The monomer–dimer gas on the simple cubic lattice with two types of bond

The infinite simple cubic lattice has sites A and B in each cell (r₁,r₂,r₃). With a bare letter meaning cell 0, the bonds of type 1 are the translates of A–B, A–B(1,0,0), A–B(0,1,0), A–B(1,0,−1) and A–B(0,1,−1); those of type 2 are the translates of A–B(1,1,−1). Dimers cover bonds, no two sharing a site, with activity 3z on type 1 and z on type 2, where z = 1/4. Bound the pressure p = lim (ln Z)/N per site.

Bounds are rounded outwards (lower ones down, upper ones up). Gaps and percentages come from the printed numbers.

By Heilmann–Lieb the matching polynomial's roots are real, with squares x ≤ 4×15 = 60, as a path continues along bonds of total weight at most 15. So p is the mean of g(x) = ½ ln(1 + (1/4)x), whose derivatives alternate in sign. By Godsil, ⟨xᵏ⟩ counts closed walks of length 2k on the tree of self-avoiding paths, each outward step weighted by its activity over z.

From any site, the paths of 1, 2, … steps weigh 16, 210, 2760, 35190, 451152, and the closed walks of 2, 4, … steps 16, 16² + 5×3×13 + 15 = 466, 16³ + 2×16×210 + 5×3×13² + 15² + 2760 = 16336, then 627946 and 25511776.
With six rings of 4 bonds per cell, of total weight 270, the mean first departs from that on the tree of all non-reversing paths at k = 4: 629026 − 8×270/2 = 627946.

For k = 0, 1, …, the moments mₖ = ⟨xᵏ⟩ begin 1, 16, 466, 16336, 627946, 25511776, 1075510684, 46555285408. The means of (60 − x)xᵏ begin 44, 494, 11624, 352214, 12164984, 455195876.

A Gauss, Radau or Lobatto rule replaces the spectrum by a few weighted nodes with the same moments up to order K, fixing none, one or both ends of x's range as nodes. The others are the roots of a polynomial that is orthogonal under the weight which vanishes at those ends. The rule integrates a Hermite interpolant of g, whose remainder has one sign, so rules with a node at 0 give lower bounds and the others upper bounds.
K = 1: Lobatto gives (11/15) g(0) + (4/15) g(60), so p ≥ 0.369.
   Gauss gives g(16), so p ≤ 0.805.
K = 2: Radau gives (105/233) g(0) + (128/233) g(233/8), so p ≥ 0.580.
   Radau gives (968/1073) g(247/22) + (105/1073) g(60) ≈ 0.603 + 0.136, so p ≤ 0.739.
K = 3: Lobatto gives 0.3834 g(0) + 0.57566 g(5812/247) + 0.04091 g(60) ≈ 0 + 0.5552 + 0.0567, so p ≥ 0.611.
   Gauss, from the roots of 7x² − 296x + 1474, gives 0.6672 g(5.766) + 0.3328 g(36.52) ≈ 0.2978 + 0.3853, so p ≤ 0.684.
K = 4: Radau, from the roots of 737x² − 40576x + 429299, gives 0.2877 g(0) + 0.4924 g(14.29) + 0.2199 g(40.77) ≈ 0 + 0.3742 + 0.2656, so p ≥ 0.639.
   Radau, from the roots of 4457x² − 162586x + 647939, gives 0.60008 g(4.5536) + 0.3821 g(31.93) + 0.01780 g(60) ≈ 0.2280 + 0.4194 + 0.0247, so p ≤ 0.673.
K = 5: Lobatto, from the roots of 647939x² − 31922776x + 289184537, gives 0.25854 g(0) + 0.46722 g(11.96) + 0.26632 g(37.30) + 0.0079198 g(60) ≈ 0 + 0.323 + 0.311 + 0.011, so p ≥ 0.645.
   Gauss, from the roots of 305x³ − 20728x² + 344099x − 828816, gives 0.480007 g(2.8906) + 0.365925 g(21.653) + 0.154068 g(43.417) ≈ 0.13053 + 0.34001 + 0.19048, so p ≤ 0.662.

Gaps are relative to the last row's midpoint, p ≈ 0.654, and K = 9 is skipped.
K | p ≥ | p ≤ | gap/p
6 | 0.6508 | 0.6587 | 1.2%
7 | 0.6520 | 0.6561 | 0.63%
8 | 0.6534 | 0.6555 | 0.32%
10 | 0.65408 | 0.65464 | 0.086%
These rules and 10 exact moments took 0.7 s. The Mayer series begins 2 − 233/32 + 1021/24 − 313973/1024 ≈ −269.4, with growing terms. At K = 8, knowing only x ≤ 120 gives p ≤ 0.6558, and having no ceiling p ≤ 0.6561, which multiply the gap by 1.1 and 1.3.

The covered share of the sites is ρ = ⟨zx/(1 + zx)⟩. Its derivatives in x alternate too, and the rules without the top node are Padé approximants. These are the first few.
ρ ≤ 16z/(1 + 16z) = 0.8000
ρ ≥ 128z/(8 + 233z) ≥ 0.4830
ρ ≤ (112z + 1474z²)/(7 + 296z + 1474z²) ≤ 0.6939
ρ ≥ (11792z + 305774z²)/(737 + 40576z + 429299z²) ≥ 0.5849
ρ ≤ (4880z + 189518z² + 828816z³)/(305 + 20728z + 344099z² + 828816z³) ≤ 0.6513
K = 10 gives 0.6270 ≤ ρ ≤ 0.6304. The Bethe approximation, which ignores rings, gives p ≈ 0.65374, and that lies 0.052% of p below the lower bound.